A donor in a parabolic dot

The confinement has ω_x = 0.25, ω_y = 1 and ω_z = 2. In effective atomic units and without spin, H = ½p² + 0.03125x² + ½y² + 2z² − 1/r. Enclose E, the lowest level with odd parity under x → −x, odd parity under y → −y and even parity under z → −z, in the 3D continuum.

Bounds, including intermediate ones, are rounded outwards (lower ones down, upper ones up). Gaps and percentages come from the printed numbers.

Expanded, H = H₀ − 1/r with H₀ = ½p² + 0.03125x² + ½y² + 2z². Its normal modes have Ω = 0.25 along x, with one quantum of 0.25 for the odd parity; Ω = 1 along y, with one quantum of 1 for the odd parity; Ω = 2 along z. So its spectrum in the sector starts at E₀ = 2.875.

Dropping the harmonic terms leaves the Coulomb level n = 3, so E ≥ −1/18. Giving 0.09p² to the attraction puts its level n = 3 at −(1/18)/0.18. Then H₀ − 0.09p² starts at 2.875·√0.82 ≥ 2.6034. Together, E ≥ 2.2947. From above, the trial function r² e^(−λr) with nℓ, abs(m) = 3d, 2 has ⟨H⟩ = 0.5λ² − (1/3)λ + 7.1875/λ², and λ = 2 gives E ≤ 3.1303.

To prove E ≥ ε, show that H − ε has no negative eigenvalue. For a share t of the kinetic energy, write H − ε = [t(p² + λ²)/2 − 1/r] + W. The bracket is diagonal in the Sturmians, which are Coulomb functions with the common exponent λ and ⟨1/r⟩ = 1. Its entries are tλn − 1, with n = radial nodes + ℓ + 1, so only the first few are negative. If W ≥ 0, then W ≥ WP(PWP)⁻¹PW for any projector P (Aronszajn), and with P on a few Sturmians that leaves a finite matrix. For one function φ, with w = ⟨s, Wφ⟩ on each Sturmian s, the determinant changes sign, so that one negative eigenvalue is lifted, if ⟨φ, Wφ⟩ + Σw²/(tλn − 1) < 0. Sturmians left out of a table have w = 0.

Take t = 0.115, λ = 2.5 and ε = 2.345. Then H₀ − 0.0575p² starts at 2.875·√0.885 ≥ 2.7046. That is at least ε + tλ²/2 = 2.704375, so W ≥ 0. For the single Sturmian φ with nℓ, abs(m) = 3d, 2,
  Wφ = [6.6375/r − 5.47 + 0.03125x² + ½y² + 2z²]φ.
The table has each operator's element between s and φ at λ = 1. By scaling, w is their sum with the weights −5.47/2.5 = −2.188, 0.03125/2.5³ = 0.002, 0.5/2.5³ = 0.032 and 2/2.5³ = 0.128, plus 6.6375 for s = φ.
s (nℓ, abs(m)) | overlap | x² | y² | z² | w | tλn − 1 | w²/(tλn − 1)
3d, 2 | 3 | 18 | 18 | 6 | 1.454 | −0.1375 | −15.38
4d, 2 | −√6/2 | −9√6 | −9√6 | −3√6 | 0.9896 | 0.15 | 6.529
5d, 2 | 0 | 18√21/7 | 18√21/7 | 6√21/7 | 0.9034 | 0.4375 | 1.865
5g, 4 | 0 | 15 | −15 | 0 | −0.4500 | 0.4375 | 0.4629
5g, 2 | 0 | −15√7/7 | −15√7/7 | 30√7/7 | 1.259 | 0.4375 | 3.623
6d, 2 | 0 | −9√14/14 | −9√14/14 | −3√14/14 | −0.1844 | 0.725 | 0.04690
6g, 4 | 0 | −3√10/2 | 3√10/2 | 0 | 0.1423 | 0.725 | 0.02793
6g, 2 | 0 | 3√70/14 | 3√70/14 | −3√70/7 | −0.3980 | 0.725 | 0.2185
The last column and ⟨φ, Wφ⟩ = 1.454 add up to −1.2 < 0. That lifts the bracket's only negative entry, so E ≥ 2.345.

Now P takes all Sturmians with n ≤ N. The upper bound is Rayleigh–Ritz's in the same shells, with its own λ, and both are checked in interval arithmetic.
N | functions | λ | t | lower | upper | gap/binding | seconds, given λ
3 | 1 | 2.3 | 0.127 | 2.350 | 3.14 | 1.7 | 0.01
4 | 2 | 1.9 | 0.154 | 2.361 | 2.98 | 1.4 | 0.01
5 | 5 | 2.6 | 0.101 | 2.384 | 2.61 | 0.49 | 0.01
7 | 14 | 3 | 0.079 | 2.403 | 2.473 | 0.15 | 0.01
9 | 30 | 3 | 0.0775 | 2.4114 | 2.434 | 0.049 | 0.02
12 | 70 | 3 | 0.0769 | 2.41611 | 2.4210 | 0.011 | 0.04
16 | 168 | 4 | 0.04845 | 2.41681 | 2.41718 | 8.1e-4 | 0.2
22 | 440 | 4 | 0.04844 | 2.416901 | 2.416918 | 3.7e-5 | 1
The binding energy obeys 0.458082 ≤ E₀ − E ≤ 0.458099, and relative gaps use its lower end. The earlier lower bounds fall short of the best upper one by 540% (free atom), 27% (shared kinetic energy) and 16% (one-function projection). For a host like ZnSe (mass 0.16, permittivity 9) the energy unit is 53.8 meV, so this level lies about 24.6 meV below E₀.

Keeping only the lowest angular momenta, at N = 16 and the same λ, with t searched afresh:
max ℓ | its weight in ψ at N = 22 (uncertified) | lower | upper
2 | 0.7187 | 2.335 | 2.93
4 | 0.2189 | 2.390 | 2.56
6 | 0.0495 | 2.4083 | 2.461
8 | 0.0103 | 2.4142 | 2.431
10 | 0.0021 | 2.41614 | 2.4207

The best Ritz function's moments (uncertified), with the first trial's in brackets, are ⟨1/r⟩ ≈ 0.493 (0.667), ⟨x²⟩ ≈ 4.10 (1.50), ⟨y²⟩ ≈ 1.42 (1.50) and ⟨z²⟩ ≈ 0.246 (0.500).

Varying a factor on the confining frequencies:
factor | E₀ | binding at least | at most
0.3 | 0.8625 | 0.26678 | 0.26679
0.7 | 2.0125 | 0.38898 | 0.38901
1 | 2.875 | 0.45808 | 0.45810
1.4 | 4.025 | 0.53556 | 0.53563

The sector's lowest level of H + gz² is concave in g, and its slope is the mean ⟨z²⟩. So the chords between lower bounds at ±g and E ≤ 2.416918 enclose that mean.
g | lower at g | lower at −g | mean ≥ | ≤
0.009 | 2.419115 | 2.414691 | 0.2441 | 0.2475
0.0009 | 2.417123 | 2.416680 | 0.227 | 0.265
0.00009 | 2.416924 | 2.416879 | 0.06 | 0.44